Two bosons in a harmonic trap with a barrier, in one dimension

Two bosons (ħ = m = 1) move in the continuum on the whole line, in the potential v(x) = 0.125x² + 3 exp(−x²/0.25). They have the softened dipolar repulsion w(r) = 0.5/(r² + 0.5625)^(3/2). E is the lowest level, and E′ the second level.

Bounds, including those on v, orbital energies and Onsager's cost, are rounded outwards (lower ones down, upper ones up). Gaps come from the printed numbers.

Cutting the line at ±7 with Neumann conditions can only lower E, and v ≥ 6.125 outside. With one or two particles out there, their repulsion dropped and the rest bounded as below, the energy is at least 0.749 + 6.125 = 6.874 or 2 × 6.125 = 12.250. So a lower bound for |x| < 7 holds on the whole line, up to 6.874.

Inside the cuts, orbitals 1 to 4 have energies of at least 0.7495, 0.8330, 1.6893, 1.8572. Dropping w gives E ≥ 2 × 0.7495 = 1.4990.

Onsager: w is positive definite, so the two particles with countercharges 0.5 and 0.5 at −1.5 and 1.5 have energy ≥ 0, self-terms included. In place of their repulsion, v gains 0.5w(|x + 1.5|) + 0.5w(|x − 1.5|), at a cost of ½(2 + 0.5² + 0.5²)w(0) + 0.25w(3) ≤ 1.486. The new levels inside the cuts give E ≥ 2 × 1.091 − 1.486 = 0.696, worse than dropping w.

A preliminary trial state gives E ≤ 1.6. Bazley's inequality w ≥ P[P(w + c)⁻¹P]⁻¹P − c holds for any projection P and shift c > 0. If P keeps the orbital products with energy under the cutoff 1.6 + c, all others stay at or above 1.6, and a finite matrix gives the bound. For the orbitals (1,1) alone, ⟨w⟩ ≈ 0.293 would become 1/1.125 − 0.7 ≈ 0.189 at c = 0.7. The cutoff 2.3 keeps (1,1), (1,2) and (2,2), where 1/(w + 0.7) ≈ [[1.125, 0, −0.252], [0, 0.878, 0], [−0.252, 0, 1.127]]. From unrounded entries and orbital energies, H becomes [[1.7349, 0, 0.2096], [0, 2.0220, 0], [0.2096, 0, 1.9005]], which gives 1.592. The final trial state's main configurations in the first eight orbitals have these uncertified weights.
orbitals | energy | in that matrix's lowest state | in the final trial state
(1,1) | 2 × 0.7495 = 1.4990 | 0.6837 | 0.6633
(2,2) | 2 × 0.8330 = 1.6660 | 0.3163 | 0.3340
(1,3) | 0.7495 + 1.6893 = 2.4388 | left out | 0.0021
(3,3) | 2 × 1.6893 = 3.3786 | left out | 0.0002
(2,4) | 0.8330 + 1.8572 = 2.6902 | left out | 0.0002
all others | – | under 0.0005 | 0.0002

Rayleigh–Ritz with walls at ±7 gives upper bounds, and gaps are relative to w's effect, 0.0959.
c | cutoff | Neumann states | lower | upper | gap | time
0.7 | 2.3 | 3 | 1.5923 | 1.5992 | 7.2% | 70 ms
2 | 3.6 | 11 | 1.5944 | 1.5956 | 1.3% | 60 ms
5 | 6.6 | 43 | 1.59487 | 1.59502 | 0.16% | 70 ms
10 | 11.6 | 125 | 1.594916 | 1.594936 | 0.021% | 0.099 s
So 1.594916 ≤ E ≤ 1.594936. The trial state has ⟨w⟩ ≈ 0.0368 and largest natural occupations 1.331, 0.668, 0.001, under 0.001.

The same method encloses the other states.
state | bound without w (inside the cuts) | main orbitals and weight | lower | upper | minus E
second level | 1.5825 | (1,2), 95% | 2.075993 | 2.076007 | [0.481057, 0.481091]
third level | 1.6660 | (2,2), 65% | 2.099606 | 2.099619 | [0.504670, 0.504703]

Other repulsions give:
w | E | E′ − E
0.05/(r² + 0.5625)^(3/2) | [1.52407, 1.52408] | [0.11358, 0.11360]
0.125/(r² + 0.5625)^(3/2) | [1.54851, 1.54853] | [0.16958, 0.16962]
0.25/(r² + 0.5625)^(3/2) | [1.57106, 1.57107] | [0.27492, 0.27495]
0.75/(r² + 0.5625)^(3/2) | [1.61106, 1.61108] | [0.65506, 0.65510]